Casimir inequalities for a spin-(1, ½, ½) Heisenberg strip with three sites, one triangle and one pentagon per cell

Each cell n ∈ ℤ has spins aₙ, bₙ and cₙ of lengths 1, ½ and ½ (ħ = 1), and

H = Σₙ [aₙ·bₙ + aₙ·aₙ₊₁ + aₙ·bₙ₊₁ + bₙ·cₙ + cₙ·aₙ₊₂].

Bound the ground-state energy per cell, e, in exact rationals by adding angular momenta.

Bounds and percentage ranges are rounded outwards (lower ends down, upper ends up), but a fraction's decimal after ≈ is rounded to the nearest. The gap and percentages come from the printed bounds.

Averaged over n, let x = ⟨aₙ·bₙ⟩, y = ⟨aₙ·aₙ₊₁⟩, z = ⟨aₙ·bₙ₊₁⟩, u = ⟨bₙ·cₙ⟩ and v = ⟨cₙ·aₙ₊₂⟩, so that e = x + y + z + u + v. A block here is two groups of spins, with one coupling inside each and one between them. The pairs in a group of total length A add up to [A(A + 1) − Σs(s + 1)]/2, and groups of lengths A ≥ B have a scalar product in [−B(A + 1), AB]. A block's lowest level is a linear inequality on the means, and a linear program combines these.

Single bonds give x ≥ −1, y ≥ −2, z ≥ −1, u ≥ −3/4 and v ≥ −1, so e ≥ −1 − 2 − 1 − 3/4 − 1 = −23/4 = −5.75.

Blocks of three spins:
- (a₁ + a₂ + b₂)² ≥ 3/4 (spin ½ or more) puts its three pairs' sum at or above (3/4 − 2×2 − 3/4)/2, so x + y + z ≥ −2 (the last optimum had −4).
- c₁·(b₁ + a₃) ≥ −½×(3/2 + 1), so u + v ≥ −5/4 (was −7/4).
Then e = (x + y + z) + (u + v) ≥ −2 − 5/4 = −13/4 = −3.25. An optimal point is x = −1, y = −1, z = 0, u = −1/4, v = −1. Such blocks of four, five or six gain nothing in x, y, z, u and v alone.

All two-group blocks of up to six among nine consecutive spins (ordered a₁, b₁, c₁, a₂, …), with 24 unknowns, give e ≥ −2.9588 from 21 inequalities, a separate certificate that is not printed.

From above, take products of blocks in which two groups at full length are coupled to their least total spin. The projection theorem gives the moments, and a bond between blocks has their product. Periods of 1, 2 and 3 cells were searched.
- Single spins, repeated every two cells: point a₁, b₁, c₂ up and c₁, a₂, b₂ down. Then x = 1/2, y = −1, z = −1/2, u = −1/4 and v = −1/2, so e ≤ −7/4 = −1.75.
- Pairs, repeated every two cells: couple a₁ with b₂ to total spin ½, pointing up, so that ⟨a₁·b₂⟩ = −1, ⟨aᶻ₁⟩ = 2/3 and ⟨bᶻ₂⟩ = −1/6; likewise a₄ with c₂, pointing down; couple b₁ with c₁ to a singlet, so that ⟨b₁·c₁⟩ = −3/4. Then x = (0 + 1/9)/2 = 1/18, y = −4/9, z = (−1 + 0)/2 = −1/2, u = (−3/4 − 1/36)/2 = −7/18 and v = (0 − 1)/2 = −1/2, so e ≤ −16/9 ≈ −1.7778.
- Up to five spins, repeated every two cells: couple a₁ + c₂ (spin 3/2) with b₂ to total spin 1, pointing up, so that ⟨a₁·b₂⟩ = −5/6, ⟨b₂·c₂⟩ = −5/12, ⟨aᶻ₁⟩ = 5/6, ⟨cᶻ₂⟩ = 5/12 and ⟨bᶻ₂⟩ = −1/4; likewise a₂ + c₃ with b₃, pointing down. Then x = 5/24, y = −25/36, z = −5/6, u = −5/12 and v = −25/72, so e ≤ −25/12 ≈ −2.0833.

Numerically, locally translation-invariant density matrices on 9 spins certify e ≥ −2.736 (0.6 s for the best cluster tried), and a matrix-product state of bond dimension 32 certifies e ≤ −2.548 (1 s). The gap between the rational bounds −2.9588 (from all two-group blocks) and −25/12 is 0.875, about 34% of |e| ≈ 2.548. By the numerical bounds, the rational lower bound's own error is 25 to 47% of that gap.

The matrix-product state has x = 0.254, y = −1.102, z = −0.610, u = −0.482 and v = −0.609 (uncertified). Its excess over −13/4, which includes its own error, is the sum of each inequality's slack times its multiplier:

inequality | slack | multiplier | product
x + y + z ≥ −2 | 0.542 | 1 | 0.542
u + v ≥ −5/4 | 0.159 | 1 | 0.159

These products, from the rounded means, add up to 0.701.

With coupling J on the v bonds, e = x + y + z + u + Jv. Leaving out the uncoupled pairs, the inequalities above give:

J | optimal x, y, z, u, v | e ≥
0 to 1 | −1/2, −1, −1/2, −3/4, −1/2 | −11/4 − (1/2)J
1 to 4 | 0, −1, −1, −1/4, −1 | −9/4 − J